Positive operators on three qubits: is AB + BA ≥ 0?

X, Y, Z are Pauli matrices, and a string is a product of them. Show that A and B are nonnegative, and decide whether AB + BA ≥ 0, as it would be for numbers.
  (a) A = 7 − Z₁ − 3X₂X₃ + 3X₂Z₃; B = 4 − 2X₁X₃ + 3X₂Z₃
  (b) A = 7 + 4Z₁ + 2X₂X₃ − 2X₂Z₃; B = 2 − X₁X₃ + X₂Z₃
  (c) A = 6 − Z₁ − 2X₂X₃ + 4X₂Z₃; B = 6 − 3X₁X₃ − 4X₂Z₃
  (d) A = 7 + Z₁ − 4X₂X₃ + 3X₂Z₃; B = 3 − 2X₁X₃ + X₂Z₃

Bounds are rounded outwards (lower ones down, upper ones up).

(a) A sum Σ aP of mutually anticommuting strings squares to Σ a², so it is at least −√(Σ a²). Splitting the terms into such groups,
  −3X₂X₃ + 3X₂Z₃ ≥ −√(9 + 9) = −3√2
  −Z₁ ≥ −1
and A ≥ 6 − 3√2 ≥ 1.75. Likewise
  −2X₁X₃ + 3X₂Z₃ ≥ −√(4 + 9) = −√13
and B ≥ 4 − √13 ≥ 0.39. If A and B commuted, that would settle it. But AB − BA = 4iY₁X₃ + 18iY₃ − 12iX₁X₂Y₃.

Anticommuting pairs drop out of the symmetric product: AB + BA = 74 − 6Z₁X₂Z₃ − 8Z₁ + 12X₁X₂ − 24X₂X₃ + 66X₂Z₃ − 28X₁X₃. The question is whether M = AB + BA = 74 + 2H is nonnegative, where H = −3Z₁X₂Z₃ − 4Z₁ + 6X₁X₂ − 12X₂X₃ + 33X₂Z₃ − 14X₁X₃.

Take the state (unnormalized, with Z = 1 on ↑):
  7|↑↑↑⟩ − |↑↑↓⟩ − 7|↑↓↑⟩ + 4|↓↑↑⟩ + |↓↑↓⟩ − 4|↓↓↑⟩ on sites 1, 2 and 3, with ⟨Z₁⟩ = 1/2, ⟨X₁X₂⟩ = −28/33, ⟨X₁X₃⟩ = ⟨X₂X₃⟩ = 1/22, ⟨X₂Z₃⟩ = −65/66, ⟨Z₁X₂Z₃⟩ = −1/2
This gives ⟨H⟩ = −3·(−1/2) − 4·(1/2) + 6·(−28/33) − 12·(1/22) + 33·(−65/66) − 14·(1/22) = −432/11 ≤ −39.2727. Then ⟨M⟩ = 74 + 2·(−432/11) = −50/11 ≤ −4.5454, so the inequality is false. M's least eigenvalue (uncertified) is about −4.603.

(b) Grouping the terms,
  2X₂X₃ − 2X₂Z₃ ≥ −√(4 + 4) = −2√2
  4Z₁ ≥ −4
and A ≥ 3 − 2√2 ≥ 0.17. Likewise
  −X₁X₃ + X₂Z₃ ≥ −√(1 + 1) = −√2
and B ≥ 2 − √2 ≥ 0.58. But AB − BA = −8iY₁X₃ − 4iY₃ + 4iX₁X₂Y₃.

Now AB + BA = 24 + 8Z₁X₂Z₃ + 16Z₁ − 4X₁X₂ + 8X₂X₃ + 6X₂Z₃ − 14X₁X₃. The question is whether M = AB + BA = 24 + 2H is nonnegative, where H = 4Z₁X₂Z₃ + 8Z₁ − 2X₁X₂ + 4X₂X₃ + 3X₂Z₃ − 7X₁X₃.

Take these blocks side by side:
  3|↑↑⟩ + |↑↓⟩ + 4|↓↑⟩ + 7|↓↓⟩ on sites 1 and 3, with ⟨X₁⟩ = 38/75, ⟨Z₁⟩ = −11/15, ⟨X₃⟩ = 62/75, ⟨Z₃⟩ = −1/3, ⟨X₁X₃⟩ = 2/3, ⟨Z₁Z₃⟩ = 41/75
  |↑⟩ − |↓⟩ on site 2, with ⟨X₂⟩ = −1
A term's mean is the product of its parts' means in the blocks. This gives ⟨H⟩ = 4·(41/75)·(−1) + 8·(−11/15) − 2·(38/75)·(−1) + 4·(−1)·(62/75) + 3·(−1)·(−1/3) − 7·(2/3) = −1051/75 ≤ −14.0133. Then ⟨M⟩ = 24 + 2·(−1051/75) = −302/75 ≤ −4.0266, so the inequality is false. M's least eigenvalue is about −4.036.

(c) Grouping the terms,
  −2X₂X₃ + 4X₂Z₃ ≥ −√(4 + 16) = −2√5
  −Z₁ ≥ −1
and A ≥ 5 − 2√5 ≥ 0.52. Likewise
  −3X₁X₃ − 4X₂Z₃ ≥ −√(9 + 16) = −5
and B ≥ 1. But AB − BA = 6iY₁X₃ − 16iY₃ − 24iX₁X₂Y₃.

Now AB + BA = 40 + 8Z₁X₂Z₃ − 12Z₁ + 12X₁X₂ − 24X₂X₃ − 36X₁X₃. The question is whether M = AB + BA = 40 + 4H is nonnegative, where H = 2Z₁X₂Z₃ − 3Z₁ + 3X₁X₂ − 6X₂X₃ − 9X₁X₃.

Take these blocks side by side:
  3|↑↑⟩ − 2|↑↓⟩ − |↓↑⟩ + 2|↓↓⟩ on sites 1 and 3, with ⟨X₁⟩ = −7/9, ⟨Z₁⟩ = ⟨Z₁Z₃⟩ = 4/9, ⟨X₃⟩ = −8/9, ⟨X₁X₃⟩ = 8/9
  |↑⟩ − |↓⟩ on site 2, with ⟨X₂⟩ = −1
This gives ⟨H⟩ = 2·(4/9)·(−1) − 3·(4/9) + 3·(−7/9)·(−1) − 6·(−1)·(−8/9) − 9·(8/9) = −119/9 ≤ −13.2222. Then ⟨M⟩ = 40 + 4·(−119/9) = −116/9 ≤ −12.8888, so the inequality is false. M's least eigenvalue is about −13.127.

(d) Grouping the terms,
  −4X₂X₃ + 3X₂Z₃ ≥ −√(16 + 9) = −5
  Z₁ ≥ −1
and A ≥ 1. Likewise
  −2X₁X₃ + X₂Z₃ ≥ −√(4 + 1) = −√5
and B ≥ 3 − √5 ≥ 0.76. But AB − BA = −4iY₁X₃ + 8iY₃ − 12iX₁X₂Y₃.

Now AB + BA = 48 + 2Z₁X₂Z₃ + 6Z₁ + 16X₁X₂ − 24X₂X₃ + 32X₂Z₃ − 28X₁X₃. The question is whether M = AB + BA = 48 + 2H is nonnegative, where H = Z₁X₂Z₃ + 3Z₁ + 8X₁X₂ − 12X₂X₃ + 16X₂Z₃ − 14X₁X₃.

Take these blocks side by side:
  |↑↑⟩ + |↑↓⟩ + 5|↓↑⟩ − |↓↓⟩ on sites 1 and 3, with ⟨X₁⟩ = ⟨X₁X₃⟩ = 2/7, ⟨Z₁⟩ = ⟨Z₁Z₃⟩ = −6/7, ⟨X₃⟩ = −2/7, ⟨Z₃⟩ = 6/7
  |↑⟩ − |↓⟩ on site 2, with ⟨X₂⟩ = −1
This gives ⟨H⟩ = (−6/7)·(−1) + 3·(−6/7) + 8·(2/7)·(−1) − 12·(−1)·(−2/7) + 16·(−1)·(6/7) − 14·(2/7) = −176/7 ≤ −25.1428. Then ⟨M⟩ = 48 + 2·(−176/7) = −16/7 ≤ −2.2857, so the inequality is false. M's least eigenvalue is about −2.365.